18 free fermions in a polyomino of 15 squares

· · · · A · ·
· · · B C D E
· F G H I J K
L M · N O · ·

A to O are unit squares. Spinless fermions fill the lowest 18 levels λₙ of the continuum −∇² in their union, which has hard walls. Bound each level and the total energy. Which level is sin πx sin πy?

Bounds are rounded outwards (lower ones down, upper ones up). Gaps and percentages come from the printed bounds.

With area 15, the Li–Yau bound on the sum is 2π×18²/15 ≥ 135.7. Cutting the region into rectangles, and freeing each side that isn't entirely wall, lowers every level. A rectangle's levels are π² times the sum of (half-waves/length)² along x and y:

piece | size | hard on | levels/π²
A | 1×1 | left, right, top | 1 + (1/2)² = 5/4; too high: 1 + (3/2)² = 13/4
BCHINO | 2×3 | bottom | 0 + (1/6)² = 1/36; 0 + (1/2)² = 1/4; (1/2)² + (1/6)² = 5/18; (1/2)² + (1/2)² = 1/2; 0 + (5/6)² = 25/36; (1/2)² + (5/6)² = 17/18; 1 + (1/6)² = 37/36; 1 + (1/2)² = 5/4; 0 + (7/6)² = 49/36; too high: (1/2)² + (7/6)² = 29/18
DEJK | 2×2 | right, bottom, top | (1/4)² + (1/2)² = 5/16; (3/4)² + (1/2)² = 13/16; (1/4)² + 1 = 17/16; (3/4)² + 1 = 25/16; too high: (5/4)² + (1/2)² = 29/16
F | 1×1 | left, top | (1/2)² + (1/2)² = 1/2; too high: (1/2)² + (3/2)² = 5/2
G | 1×1 | bottom, top | 0 + 1 = 1; too high: 1 + 1 = 2
LM | 2×1 | left, right, bottom | (1/2)² + (1/2)² = 1/2; 1 + (1/2)² = 5/4; too high: (1/2)² + (3/2)² = 5/2

Hard partitions raise every level:

piece | size | levels/π²
A | 1×1 | 1 + 1 = 2; too high: 1 + 2² = 5
BCDEHIJK | 4×2 | (1/4)² + (1/2)² = 5/16; (1/2)² + (1/2)² = 1/2; (3/4)² + (1/2)² = 13/16; (1/4)² + 1 = 17/16; (1/2)² + 1 = 5/4; 1 + (1/2)² = 5/4; (3/4)² + 1 = 25/16; (5/4)² + (1/2)² = 29/16; 1 + 1 = 2; (1/4)² + (3/2)² = 37/16; (1/2)² + (3/2)² = 5/2; (3/2)² + (1/2)² = 5/2; too high: (5/4)² + 1 = 41/16
FG, LM, NO | 2×1 | (1/2)² + 1 = 5/4; 1 + 1 = 2; too high: (3/2)² + 1 = 13/4

Crouzeix–Raviart levels μₙ on triangles of diameter at most h give 1/λₙ ≤ 1/μₙ + (0.1893h)² (Liu). This proves λ₂₀ ≥ 23.7, which lets the Lehmann–Goerisch method turn 19 piecewise polynomial Ritz functions into lower bounds. Level by level, there are four lower bounds and two upper ones:

n | ≥ cut | ≥ enclosing 7×4 box | ≥ Liu | ≥ Lehmann | ≤ Ritz | ≤ partitioned
1 | 0.27 | 0.81 | 2.29 | 2.31864 | 2.31866 | 3.09
2 | 2.46 | 1.42 | 4.07 | 4.09954 | 4.09956 | 4.94
3 | 2.74 | 2.42 | 5.84 | 5.90852 | 5.90854 | 8.02
4 | 3.08 | 2.66 | 7.25 | 7.35155 | 7.35159 | 10.49
5 | 4.93 | 3.27 | 8.43 | 8.60971 | 8.60979 | 12.34
6 | 4.93 | 3.83 | 9.38 | 9.52242 | 9.52248 | 12.34
7 | 4.93 | 4.28 | 9.89 | 10.03482 | 10.03487 | 12.34
8 | 6.85 | 5.65 | 11.65 | 11.80796 | 11.80802 | 12.34
9 | 8.01 | 5.69 | 11.86 | 12.00343 | 12.00349 | 12.34
10 | 9.32 | 5.75 | 12.80 | 12.97249 | 12.97256 | 15.43
11 | 9.86 | 6.35 | 13.99 | 14.24014 | 14.24024 | 17.89
12 | 10.14 | 7.36 | 14.74 | 14.96713 | 14.96724 | 19.74
13 | 10.48 | 7.50 | 15.71 | 15.97333 | 15.97342 | 19.74
14 | 12.33 | 7.86 | 16.93 | 17.21128 | 17.21147 | 19.74
15 | 12.33 | 8.77 | 18.31 | 18.64332 | 18.64358 | 19.74
16 | 12.33 | 9.71 | 19.12 | 19.47233 | 19.47303 | 19.74
17 | 13.43 | 10.07 | 19.35 | 19.73918 | 19.73922 | 22.83
18 | 15.42 | 10.48 | 21.12 | 21.57661 | 21.57874 | 24.68

Below, bracketing sums the cut and partitioned columns, and the finer Liu row and the last row sum theirs. The other rows are separate runs. Rows with a polynomial degree use Lehmann–Goerisch and Ritz, on meshes that are plain or graded towards the re-entrant corners. Liu's totals are compared with the last upper bound.

method | size | total ≥ | total ≤ | gap/upper | time
bracketing | 6 and 5 pieces | 143 | 268 | 47% | –
Liu, h = 0.50 | 336 edges | 182.9 | – | 19% | 50 ms
Liu, h = 0.13 | 5664 edges | 222.7 | – | 1.7% | 0.8 s
degree 2 | 97 functions | no bound, as Ritz value 19 is 26.95 | 247.3 | – | 8 ms
degree 3 | 235 functions | 216 | 228 | 5.3% | 30 ms
degree 3, graded | 949 functions | 223.7 | 226.9 | 1.4% | 80 ms
degree 5, graded | 4751 functions | 226.4524 | 226.4565 | 0.0018% | 0.6 s

The function sin πx sin πy vanishes on every grid line, so 2π² = 19.739… is an exact level. Only the enclosure of λ₁₇ contains it, so it is that level, and simple. It has 15 nodal domains, where Courant's theorem allows 17.